Magnetization steps of spins 1 on a sawtooth ring of 9 triangles

All 18 sites have spin s = 1. H = Σ J Sᵢ·Sⱼ over 27 bonds:
J = 4 on 1–3, 1–17, 3–5, 5–7, 7–9, 9–11, 11–13, 13–15, 15–17
J = 3 on the path 1–2–…–18, 1–18
Bound the lowest energy E(S) of each total spin. With M the total Sᶻ, which M are provably the ground state's in H − hM?

Bounds on E(S) are rounded outwards (lower ones down, upper ones up), and the largest ε is rounded up. Gaps, steps and percentages come from the printed numbers.

The polarized state has E(18) = 18×3 + 9×4 = 90. A magnon Σ uᵢS⁻ᵢ lowers this by ε if εuᵢ = Σⱼ J sⱼ(uᵢ − uⱼ). Here Σⱼ J sⱼ is 14 on {1,3,5,7,9,11,13,15,17} and 6 on {2,4,6,8,10,12,14,16,18}, which leads to ε(ε − 12)(ε² − 24ε + 99)²(ε⁶ − 60ε⁵ + 1350ε⁴ − 14232ε³ + 71577ε² − 156816ε + 107811)² = 0. The largest ε is just under 21.5872 (2-fold). With each spin split into 2s spins 1/2, magnons are bosons whose hard cores and SᶻSᶻ repulsion (J > 0) only raise the energy, so E(18 − k) ≥ 90 − 21.5872k, and ε is the saturation field.

For S = 9, split H − 6M into solvable pieces and their symmetry images, whose minima add up to a lower bound. S(A) sums the spins on the sites A, and a ⊗ b → c gives the sizes of two spins and of their sum. M′ is a piece's own M:
  0.5 S₁·S(3,17) is least at 1 ⊗ 2 → 1: 0.5×(−3) = −1.5 [9 images]
  1.5 S(1,2,3)² − 3M′ is least at spin 0: 1.5×0 − 3×0 = 0 [9 images]
Bonds in several pieces get their full J: 3 + 2×0.5 = 4 on 1–3 (and bonds equivalent by symmetry). The pieces' fields total 2×3 = 6 on 1, 3, 5, 7, 9, 11, 13, 15, 17; 3 on 2, 4, 6, 8, 10, 12, 14, 16, 18. The field missing on single spins costs at most 9×3×1 = 27. Subtract the squares' s(s+1) terms, 81. The sum is −9×1.5 − 27 − 81 = −121.5, so at M = S, E(S) ≥ −121.5 + 6S.

A moment bound minimizes ⟨H⟩ requiring only ⟨O†O⟩ ≥ 0 for spin polynomials O of a given degree (at degree 3, scalars and vectors on connected sites), and that S² acts as S(S+1) in the moments used. From degree 2 it also uses two facts about a sector's lowest state: ⟨[H, Sᵢ·Sⱼ×Sₖ]⟩ = 0, and ⟨[O, [H, O]]⟩ ≥ 0 for O = Σ c Sᵢ·Sⱼ. At S = 9 the sizes are 13 (<0.1 s), 726 (2 s) and 1767 (7 s) moments. Certified bounds on E(S), with the pieces retuned for each S:
S | multiplets | magnons ≥ | pieces ≥ | degree 1 ≥ | degree 2 ≥ | degree 3 ≥ | trial ≤
17 | 17 | 68.41 | 68.00 | −8.53 | 66.84 | 68.37 | 68.42
16 | 153 | 46.82 | 46.00 | −24.51 | 45.44 | 46.98 | 47.64
15 | 951 | 25.23 | 24.00 | −38.77 | 25.79 | 27.24 | 28.38
14 | 4539 | 3.65 | 2.00 | −51.31 | 7.88 | 9.40 | 10.87
13 | 17,595 | −17.94 | −16.00 | −62.15 | −8.27 | −6.72 | −5.00
12 | 57,324 | −39.53 | −30.00 | −71.29 | −22.63 | −21.15 | −19.30
11 | 160,548 | −61.12 | −43.50 | −78.73 | −35.14 | −33.82 | −31.95
10 | 392,598 | −82.70 | −55.50 | −84.50 | −45.71 | −44.63 | −42.99
9 | 847,382 | −104.29 | −67.50 | −88.62 | −54.41 | −53.41 | −52.57
8 | 1,626,322 | −125.88 | −73.50 | −91.14 | −60.80 | −59.35 | −57.30
7 | 2,787,966 | −147.46 | −79.50 | −92.19 | −65.30 | −63.44 | −61.10
6 | 4,276,350 | −169.05 | −85.50 | −92.26 | −68.26 | −66.17 | −63.78
5 | 5,860,206 | −190.64 | −91.50 | −92.26 | −70.03 | −67.82 | −65.49
4 | 7,131,024 | −212.23 | −94.50 | −92.26 | −70.91 | −68.60 | −66.35
3 | 7,596,144 | −233.81 | −94.50 | −92.26 | −71.24 | −68.91 | −66.79
2 | 6,857,307 | −255.40 | −94.50 | −92.26 | −71.33 | −69.04 | −66.85
1 | 4,805,595 | −276.99 | −94.50 | −92.26 | −71.35 | −69.08 | −67.16
0 | 1,730,787 | −298.57 | −94.50 | −92.26 | −71.34 | −69.10 | −67.42

Relative to the spectrum's width, about 90 + 67.42 = 157.42, the worst gaps to the trial energies are 147% for magnons (at S = 0), 18% for pieces (at S = 4), 49% for degree 1 (at S = 17), 2.9% for degree 2 (at S = 4) and 1.5% for degree 3 (at S = 6).

M = S is lowest wherever its trial energy − hS is below the lower bound − hS′ of every other spin S′. That proves these steps below saturation:
  M = 9 between h = −52.57 + 59.35 = 6.78 and −44.63 + 52.57 = 7.94
  M = 16 between h = 47.64 − 27.24 = 20.4 and 68.41 − 47.64 = 20.77
  M = 17 between h = 68.42 − 46.98 = 21.44 and 90 − 68.42 = 21.58
The widest of these, at 1/2 of the full M, spans 5.4% of the saturation field. The table leaves M = 0, 1, 2, 3, 4, 5, 6, 7, 8, 10, 11, 12, 13, 14 and 15 undecided.